Proving Temple's hypothesis for ¹Σ⁺, ³Σ⁺ and ³Π in LiHe₂H⁶⁺ (line with spacings R, 3R/2 and R, R = 1.25 bohr)

Two electrons move in the continuum around fixed nuclei: Li, He(1), H and He(2) lie on a line in that order, with spacings R, 3R/2 and R, where R = 1.25. In atomic units Ĥ = h₁ + h₂ + 1/r₁₂, with h = −∇²/2 − 3/r_Li − 2/r_He(1) − 1/r_H − 2/r_He(2). Energies omit the nuclear repulsion, 2/1.25 + 6/1.25 + 2/1.875 + 3/3.125 + 4/3.125 + 6/4.375 ≈ 11.078. The point group is C∞v, of whose rotations about the z axis only multiples of 45° are used to sort the states. In each of the sectors ¹Σ⁺ (totally symmetric), ³Σ⁺ and ³Π (transforming like x), the levels are E₀ ≤ E₁ ≤ …, with each multiplet counted once. How much repulsion must a bound on E₁ keep for Temple's inequality to bound E₀?

Bounds are rounded outwards (lower ones and ρ down, upper ones up). Gaps and widths come from the printed numbers, and the gaps are rounded up.

For a normalized ψ of K symmetrized correlated Gaussians, λ = ⟨Ĥ⟩ is an upper bound and r = (Ĥ − λ)ψ is the residual. If λ < ρ ≤ E₁, then (Ĥ − E₀)(Ĥ − ρ) ≥ 0, which gives Temple's E₀ ≥ λ − ‖r‖²/(ρ − λ). Even with half its kinetic energy, h is certified to stay above −14.1. So with T the electrons' kinetic energy and any s > 0, Ĥ + c ≥ (T + s)/2 for c = 28.2 + s/2. Dividing the product by Ĥ + c discounts the residual's short wavelengths, and gives the weighted bound E₀ ≥ λ − μ(ρ + c)/(ρ − λ) for a certified μ ≥ 2⟨r|(T + s)⁻¹|r⟩. Both norms are rounded up far enough to cover the rounding of λ.

The states of h below −1.8 are counted by the eigenvalues above 1 of its Birman–Schwinger kernel. Expanding that in 1540 Sturmians, with a bound on the rest, shows that eigenvalue number 19 is at most 0.981, so there are only 18: 8×σ + 4×π + δ. Gaussian orbitals |i⟩ approximate those, and 5×σ + 2×π more, marked °, allow for correlation. Bounds on their residuals prove h ≥ Σ eᵢ|i⟩⟨i| − 1.8(1 − P), where P projects on all 27. These are the main ones used below, with their radius about the centre of charge, their mean inverse distance from each kind of centre (which shows where they sit) and their e:

orbital | √⟨r²⟩ | ⟨1/r_Li⟩ | ⟨1/r_He(1)⟩ | ⟨1/r_H⟩ | ⟨1/r_He(2)⟩ | e
1σ | 1.76 | 2.81 | 0.97 | 0.34 | 0.24 | −6.996
2σ | 1.12 | 1.09 | 2.06 | 0.53 | 0.32 | −5.168
3σ | 2.37 | 0.27 | 0.40 | 1.06 | 1.75 | −4.288
1π | 1.81 | 0.82 | 0.81 | 0.40 | 0.27 | −3.304
4σ | 1.9 | 0.43 | 0.67 | 1.04 | 0.93 | −3.302
5σ | 2.5 | 0.78 | 0.58 | 0.36 | 0.26 | −2.753
2π | 2.2 | 0.47 | 0.52 | 0.60 | 0.46 | −2.585
6σ | 2.5 | 0.73 | 0.74 | 0.38 | 0.29 | −2.411
7σ | 2.5 | 0.51 | 0.53 | 0.78 | 0.55 | −2.187
3π | 2.6 | 0.46 | 0.49 | 0.49 | 0.50 | −2.151
8σ | 3.0 | 0.36 | 0.48 | 0.48 | 0.57 | −1.940
4π | 3.1 | 0.43 | 0.45 | 0.32 | 0.27 | −1.866
5π° | 2.2 | 1.17 | 0.80 | 0.37 | 0.28 | −1.125
6π° | 2.4 | 0.80 | 0.99 | 0.37 | 0.26 | −0.856
12σ° | 2.3 | 1.52 | 0.84 | 0.70 | 0.38 | −0.843

Without repulsion a configuration has its bare energy, the sum of its e. A state with an electron outside P is only known to lie above −6.996 − 1.8 = −8.796, a ceiling on every bound from these orbitals. Bazley's projection restores part of the repulsion: by Cauchy–Schwarz, 1/r₁₂ is at least the operator that is (Q r₁₂ Q)⁻¹ on a set Q of configurations and 0 elsewhere, so that replacement lowers every level. A bound is set either by an eigenvalue of the matrix inside Q or by something left outside. Q starts from the lowest two configurations. Each later step adds the lowest one outside if that holds the bound down, and otherwise the one that gains most at that step. The first few give a certificate: with their bare energies D on a diagonal and a rounded matrix M ≥ Q r₁₂ Q, completing squares in D + M⁻¹ − x leaves as many negative ones as there are eigenvalues below x. That is done with the exact M⁻¹ and shown rounded, without terms under 0.0005, and rounding M and x can leave it a little below the table's row for the same configurations. The conclusions use each table's last row, and not these short certificates. Each table also shows how far below λ the two bounds on E₀ fall with that ρ, rounded up.

¹Σ⁺ has 13·14/2 (σ⊗σ) + 6·7/2 (π⊗π) + 1·2/2 (δ⊗δ) = 113 configurations. With K = 256 (26 s), λ = −12.4381726, ‖r‖² = 0.348, s = 5, c = 30.7 and μ = 2.89×10⁻⁶.

added to Q | its bare energy | ρ set by | ρ | ρ − λ | Temple gap | weighted gap
nothing |  | 1σ 2σ | −12.164 | 0.2741726 | 1.27 | 0.0001954
(1σ)² | −6.996 − 6.996 = −13.992 | 1σ 2σ | −12.164 | 0.2741726 | 1.27 | 0.0001954
1σ 2σ | −6.996 − 5.168 = −12.164 | 1σ 3σ | −11.284 | 1.1541726 | 0.302 | 0.0000487
1σ 3σ | −6.996 − 4.288 = −11.284 | Q's matrix | −11.268 | 1.1701726 | 0.298 | 0.0000480
1σ 4σ | −6.996 − 3.302 = −10.298 | Q's matrix | −11.253 | 1.1851726 | 0.294 | 0.0000475
1σ 7σ | −6.996 − 2.187 = −9.183 | Q's matrix | −11.241 | 1.1971726 | 0.291 | 0.0000470
1σ 12σ° | −6.996 − 0.843 = −7.839 | Q's matrix | −11.226 | 1.2121726 | 0.288 | 0.0000465
all 113 |  | Q's matrix | −11.157 | 1.2811726 | 0.272 | 0.0000441

Dropping the repulsion already gives ρ > λ. For the first three, with x = −11.27:

rows of M | rows of M⁻¹, to four decimals | diagonal of D + M⁻¹ − x
0.795  −0.216  −0.005 | 1.3220  0.2356  0.0145 | −1.4000
−0.216  1.225  −0.211 | 0.2356  0.8660  0.0472 | −0.0280
−0.005  −0.211  3.894 | 0.0145  0.0472  0.2594 | 0.2454

The quadratic form is about −1.400(v₁ − 0.168v₂ − 0.010v₃)² + 0.246(v₃ + 0.202v₂)² + 0.0016v₂². Outside Q nothing is below (2σ)² at −10.336, so E₁ ≥ −11.27, against the table's −11.268.

³Σ⁺ has 13·12/2 (σ⊗σ) + 6·5/2 (π⊗π) = 93 configurations. With K = 256 (26 s), λ = −11.398407, ‖r‖² = 0.387, s = 5, c = 30.7 and μ = 1.07×10⁻⁵.

added to Q | its bare energy | ρ set by | ρ | ρ − λ | Temple gap | weighted gap
nothing |  | 1σ 3σ | −11.284 | 0.114407 | 3.39 | 0.001816
1σ 2σ | −6.996 − 5.168 = −12.164 | 1σ 3σ | −11.284 | 0.114407 | 3.39 | 0.001816
1σ 3σ | −6.996 − 4.288 = −11.284 | Q's matrix | −11.024 | 0.374407 | 1.04 | 0.000563
1σ 4σ | −6.996 − 3.302 = −10.298 | Q's matrix | −11.017 | 0.381407 | 1.02 | 0.000553
2σ 3σ | −5.168 − 4.288 = −9.456 | Q's matrix | −11.014 | 0.384407 | 1.01 | 0.000548
1σ 8σ | −6.996 − 1.940 = −8.936 | Q's matrix | −11.014 | 0.384407 | 1.01 | 0.000548
2σ 6σ | −5.168 − 2.411 = −7.579 | Q's matrix | −11.014 | 0.384407 | 1.01 | 0.000548
all 93 |  | Q's matrix | −11.011 | 0.387407 | 0.999 | 0.000544

Dropping the repulsion already gives ρ > λ. For the first three, with x = −11.017:

rows of M | rows of M⁻¹, to four decimals | diagonal of D + M⁻¹ − x
1.474  −0.186  −0.237 | 0.6941  0.0429  0.0641 | −0.4529
−0.186  3.897  −0.595 | 0.0429  0.2674  0.0570 | 0.0004
−0.237  −0.595  2.967 | 0.0641  0.0570  0.3536 | 1.0726

The quadratic form is about 1.073(v₃ + 0.060v₁ + 0.053v₂)² − 0.457(v₁ − 0.087v₂)² + 0.0007v₂². Outside Q nothing is below 1σ 5σ at −9.749, so E₁ ≥ −11.017.

³Π has 13·6 (σ⊗π) + 6·1 (π⊗δ) = 84 configurations. With K = 256 (43 s), λ = −9.60832, ‖r‖² = 0.410, s = 10, c = 33.2 and μ = 3.78×10⁻⁵. This ψ also reaches ³Φ, which Bazley's bound puts above −8.796.

added to Q | its bare energy | ρ set by | ρ | ρ − λ | Temple gap | weighted gap
nothing |  | 1σ 2π | −9.581 | 0.02732 | 15.1 | 0.03268
1σ 1π | −6.996 − 3.304 = −10.300 | 1σ 2π | −9.581 | 0.02732 | 15.1 | 0.03268
1σ 2π | −6.996 − 2.585 = −9.581 | Q's matrix | −9.201 | 0.40732 | 1.01 | 0.00223
1σ 5π° | −6.996 − 1.125 = −8.121 | Q's matrix | −9.196 | 0.41232 | 0.995 | 0.00221
1σ 3π | −6.996 − 2.151 = −9.147 | Q's matrix | −9.191 | 0.41732 | 0.983 | 0.00218
1σ 4π | −6.996 − 1.866 = −8.862 | Q's matrix | −9.189 | 0.41932 | 0.978 | 0.00217
1σ 6π° | −6.996 − 0.856 = −7.852 | Q's matrix | −9.187 | 0.42132 | 0.974 | 0.00216
all 84 |  | Q's matrix | −9.179 | 0.42932 | 0.955 | 0.00212

Dropping the repulsion already gives ρ > λ. For the first three, with x = −9.196:

rows of M | rows of M⁻¹, to four decimals | diagonal of D + M⁻¹ − x
1.605  −0.368  −0.090 | 0.6460  0.0887  0.0475 | −0.4580
−0.368  2.825  −0.268 | 0.0887  0.3714  0.0623 | −0.0136
−0.090  −0.268  1.725 | 0.0475  0.0623  0.5919 | 1.6669

The quadratic form is about 1.667(v₃ + 0.028v₁ + 0.037v₂)² − 0.459(v₁ − 0.189v₂)² + 0.0006v₂². Outside Q nothing is below 1σ 3π at −9.147, so E₁ ≥ −9.196.

Below, E₀ is enclosed by λ and the smallest gap. Separate Ritz calculations bound E₁ from above. The width of E₀'s enclosure is given relative to the ionization energy (the ion's ground energy, from a separate trial function, less this level's upper bound: −6.988 + 12.438 = 5.450 for ¹Σ⁺, −6.988 + 11.398 = 4.410 for ³Σ⁺, −6.988 + 9.608 = 2.620 for ³Π).

sector | leading configurations of E₀ → E₁ (uncertified) | E₀ | width | E₁ | E₁ − E₀
¹Σ⁺ | (1σ)² (92%) → 1σ 3σ (48%) | [−12.4382167, −12.4381726] | 0.00081% | [−11.157, −11.078] | [1.281, 1.361]
³Σ⁺ | 1σ 2σ (98%) → 1σ 3σ (98%) | [−11.398951, −11.398407] | 0.012% | [−11.011, −10.991] | [0.387, 0.408]
³Π | 1σ 1π (92%) → 1σ 2π (83%) | [−9.61044, −9.60832] | 0.081% | [−9.179, −9.156] | [0.429, 0.455]

The second Ritz value of ψ's Gaussians, −11.073 in ¹Σ⁺, is above E₁ and would be a false ρ. The lowest triplet is ³Σ⁺, as the same methods give ³Π ≥ −9.61044 and at least −8.796 in every other sector.